Temple and Lehmann bounds for a sum of two powers in the s wave

In the continuum in three dimensions, H = −∇² + V(r) (ħ = 1, mass ½), with V(r) = r³ + 0.2√r. Bound the lowest level E with ℓ = 0, using N-term polynomials in r times r e^(−1.75r) or in r² times r e^(−0.7r²) as reduced radial functions. Errors are relative to the kinetic energy.

Bounds are rounded outwards (lower ones down, upper ones up), and Temple's parameter ρ is rounded down. Errors and the gap come from the printed numbers.

Temple's bound, E ≥ ⟨H⟩ − σ²/(ρ − ⟨H⟩) with σ² = ⟨H²⟩ − ⟨H⟩², follows from (H − E)(H − ρ) ≥ 0. It needs a ρ above ⟨H⟩ and no higher than the rest of this sector's spectrum. Interval arithmetic shows V ≥ −1.58 + 2.3104r². That harmonic potential, a constant plus b²r² with b = 1.52, adds b(4n + 3) to that constant for n nodes. It therefore has its second level at −1.58 + 1.52·7 ≈ 9.060, so take ρ = 9.06. For reference, node counting gives 3.64272035 < E < 3.64272036, with a kinetic energy near 2.09. The tables give the N-term Ritz upper bound, that state's variance and Temple bound, and Lehmann's lower bound. Brackets give errors from the middle of the node count's interval.

For u = r e^(−1.75r), Hu/u = 3.5/r − 3.0625 + 0.2√r + r³. ⟨1/r⟩ = 7/4 = 1.75, ⟨√r⟩ = 15√14 √π/112 ≈ 0.88820291 and ⟨r³⟩ = 480/343 ≈ 1.3994169, so ⟨H⟩ ≈ 4.639557. The square is 12.25/r² − 21.4375/r + 1.4/√r + 9.37890625 − 1.225√r + 0.04r + 7r² − 6.125r³ + 0.4r^(7/2) + r⁶, so ⟨H²⟩ ≈ 75.031 − 37.516 + 1.741 + 9.379 − 1.088 + 0.034 + 6.857 − 8.571 + 0.718 + 10.967 ≈ 57.552 and σ² ≈ 36.027. Temple subtracts 36.027/4.4204 ≈ 8.150.
With u normalized and ru added, the matrices of 1, H and H² are S ≈ [[1, 0.857143], [0.857143, 0.979592]], H ≈ [[4.63956, 3.45164], [3.45164, 6.0264]] and G ≈ [[57.552, 14.4949], [14.4949, 91.651]]. From the unrounded entries, Ritz's equation is λ² − 19.0045λ + 65.5211 ≈ 0. Lehmann's bound, the best Temple bound in the span, is the root below ρ of det(G − ρH − λ(H − ρS)), here λ² − 58.6083λ − 48.7634 ≈ 0.
N | Ritz | its σ² | its Temple bound | Lehmann
1 | 4.64 (48%) | 36.03 | −3.52 (343%) | −3.52 (343%)
2 | 4.53 (42%) | 26.53 | −1.33 (238%) | −0.83 (214%)
3 | 3.821 (8.5%) | 8.98 | 2.10 (74%) | 2.98 (32%)
4 | 3.740 (4.7%) | 7.89 | 2.25 (67%) | 3.31 (16%)
6 | 3.667 (1.2%) | 3.28 | 3.05 (28%) | 3.50 (6.8%)
8 | 3.6517 (0.43%) | 1.61 | 3.35 (14%) | 3.594 (2.3%)
At N = 8 (60 ms), the Ritz state's innermost 1% of probability carries 56% of σ², and its outermost 1% carries 34%.

For u = r e^(−0.7r²), Hu/u = 4.2 + 0.2√r − 1.96r² + r³. ⟨√r⟩ ≈ 0.9533845, ⟨r²⟩ = 15/14 ≈ 1.071429 and ⟨r³⟩ = 20√35/(49√π) ≈ 1.362364, so ⟨H⟩ ≈ 3.65304. The square is 17.64 + 1.68√r + 0.04r − 16.464r² − 0.784r^(5/2) + 8.4r³ + 0.4r^(7/2) + 3.8416r⁴ − 3.92r⁵ + r⁶, so ⟨H²⟩ ≈ 17.64000 + 1.60169 + 0.03815 − 17.64000 − 0.93432 + 11.44385 + 0.63856 + 7.35000 − 11.44385 + 4.78316 ≈ 13.4772 and σ² ≈ 0.1325. Temple subtracts 0.1325/5.407 ≈ 0.02451.
Adding r²u gives S ≈ [[1, 1.07143], [1.07143, 1.91327]], H ≈ [[3.65304, 3.9077], [3.9077, 11.7556]] and G ≈ [[13.4772, 14.6438], [14.6438, 92.1567]]. From the unrounded entries, Ritz's equation is λ² − 13.5517λ + 36.1602 ≈ 0. Lehmann's is λ² − 15.4904λ + 43.0643 ≈ 0.
N | Ritz | its σ² | its Temple bound | Lehmann
1 | 3.6531 (0.50%) | 0.133 | 3.628 (0.70%) | 3.628 (0.70%)
2 | 3.6531 (0.50%) | 0.133 | 3.628 (0.70%) | 3.631 (0.56%)
3 | 3.64338 (0.032%) | 0.0143 | 3.6407 (0.097%) | 3.6409 (0.087%)
4 | 3.6427234 (0.00015%) | 0.000123 | 3.642700 (0.00097%) | 3.642702 (0.00088%)
6 | 3.642720443 (4.2×10⁻⁶%) | 5.51×10⁻⁶ | 3.64271942 (0.000045%) | 3.64271947 (0.000042%)
At N = 6 (0.2 s), the Ritz state's innermost 1% of probability carries 24% of σ², and its outermost 1% carries 67%. The node count's ρ = 9.74 would take Lehmann's bound to 3.64271959 (0.000037%).

With ρ = 9.06, the tables give at best 3.64271947 ≤ E ≤ 3.642720443, a gap of 0.000047%.